Chiral XY chain with a biquadratic coupling in the potential 0.1(1 − cos 3x)

An infinite classical chain has planar spins at angles xᵢ, and H = Σ [W(xᵢ₊₁ − xᵢ) + V(xᵢ)], with W(d) = 1 − cos(d − a) + 0.5(1 − cos 2d) and V(x) = 0.1(1 − cos 3x). Bound the least energy per site, E₀, over all configurations and mean twists, for a = 50°, 65°, 80°, 115°, 135° and 175°.

Bounds are rounded outwards (lower ones down, upper ones up). Gaps come from the printed bounds.

Give the link from x to y the energy W(y − x) + (V(x) + V(y))/2 + u(y) − u(x). For any bounded u the last two terms telescope, so the cheapest link bounds E₀ from below. The symmetry (x, y) → (−y, −x) allows an odd u, so take u = Σ bₘ sin 3mx, with m = 1 to n. A linear program chooses the bₘ, and interval arithmetic on a refined grid, with a bound on the curvature between its points, proves each minimum. By periodicity only |y − x − a| ≤ π matters.

For a = 50°, the trial state, from a search of periodic ones, takes x = −4°, 4°, 13.4°, 27°, 47.5°, 72.5°, 93°, 106.6° and repeats 120° further on, a mean step of 15°. It gives E₀ ≤ 0.33347, while states with mean steps of 17.1° and 20° lie 0.52% and 2.5% higher (such comparisons use unrounded energies, and omit rivals with periods over 7 sites, which can lie closer or slightly lower). With u = 0 a cheapest link runs from about −8° to 8°, and changes sin 3x by 0.81, which a chain cannot do on average. Percentages are relative to the upper bound.

n | bₘ | lower bound | gap
0 | – | 0.2553 | 23%
1 | 0.106 | 0.3220 | 3.4%
2 | 0.1099, 0.0088 | 0.33114 | 0.70%
3 | 0.1098, 0.0089, 0.0013 | 0.33272 | 0.22%
5 | not listed | 0.33332 | 0.045%

For a = 65°, the trial state takes x = 6.7°, 22.6°, 45.6°, 74.4°, 97.4°, 113.3° and repeats 120° further on, a mean step of 20°. It gives E₀ ≤ 0.49997, while states with mean steps of 24° and 17.1° lie 0.60% and 0.69% higher. With u = 0 a cheapest link runs from about −10° to 10°, and changes sin 3x by 1.0.

n | bₘ | lower bound | gap
0 | – | 0.4232 | 15%
1 | 0.078 | 0.49113 | 1.8%
2 | 0.079, 0.005 | 0.49913 | 0.17%

For a = 80°, the trial state takes x = 0°, 21.1°, 50.5°, 85.2°, 109.9°, 130.1°, 154.7°, 189.5°, 218.9° and repeats 240° further on, a mean step of 26.7°. It gives E₀ ≤ 0.69665, while states with mean steps of 24° and 30° lie 0.14% and 0.50% higher. With u = 0 a cheapest link runs from about −12° to 12°, and changes sin 3x by 1.2.

n | bₘ | lower bound | gap
0 | – | 0.6253 | 10%
1 | 0.059 | 0.68913 | 1.1%
2 | 0.059, 0.004 | 0.69623 | 0.060%

For a = 115°, the trial state has 19 relaxed values of x (not listed) and repeats 3000° further on, a mean step of 157.9°. It gives E₀ ≤ 0.50531, while states with mean steps of 160° and 154.3° lie 0.20% and 0.88% higher. With u = 0 a cheapest link runs from about −18° to 138°, and changes sin 3x by 1.6.

n | bₘ | lower bound | gap
0 | – | 0.4516 | 11%
1 | 0.032 | 0.50162 | 0.73%
2 | 0.0318, 0.0020 | 0.50510 | 0.042%

For a = 135°, the trial state takes x = −3.5°, 159.4°, 328.1°, 490.2°, 655.7°, 822.6°, 984.4°, 1152.4° and repeats 1320° further on, a mean step of 165°. It gives E₀ ≤ 0.29843, while states with mean steps of 168° and 160° lie 1.3% and 3.0% higher. With u = 0 a cheapest link runs from about −141° to 21°, and changes sin 3x by 1.8.

n | bₘ | lower bound | gap
0 | – | 0.2590 | 13%
1 | 0.0207 | 0.29581 | 0.88%
2 | 0.02056, 0.00174 | 0.29819 | 0.080%

For a = 175°, the trial state takes x = 28.6°, 211.4° and repeats 360° further on, a mean step of 180°. It gives E₀ ≤ 0.10006, while states with mean steps of 171.4° and 188.6° lie 22% and 48% higher. With u = 0 a cheapest link runs from about −148° to 28°, and changes sin 3x by 2.0.

n | bₘ | lower bound | gap
0 | – | 0.09443 | 5.6%
1 | 0.0022 | 0.09874 | 1.3%
2 | 0.0014, 0.0054 | 0.09948 | 0.58%
3 | 0.00139, 0.01076, 0.00083 | 0.09996 | 0.10%

The lower bounds took 3 s.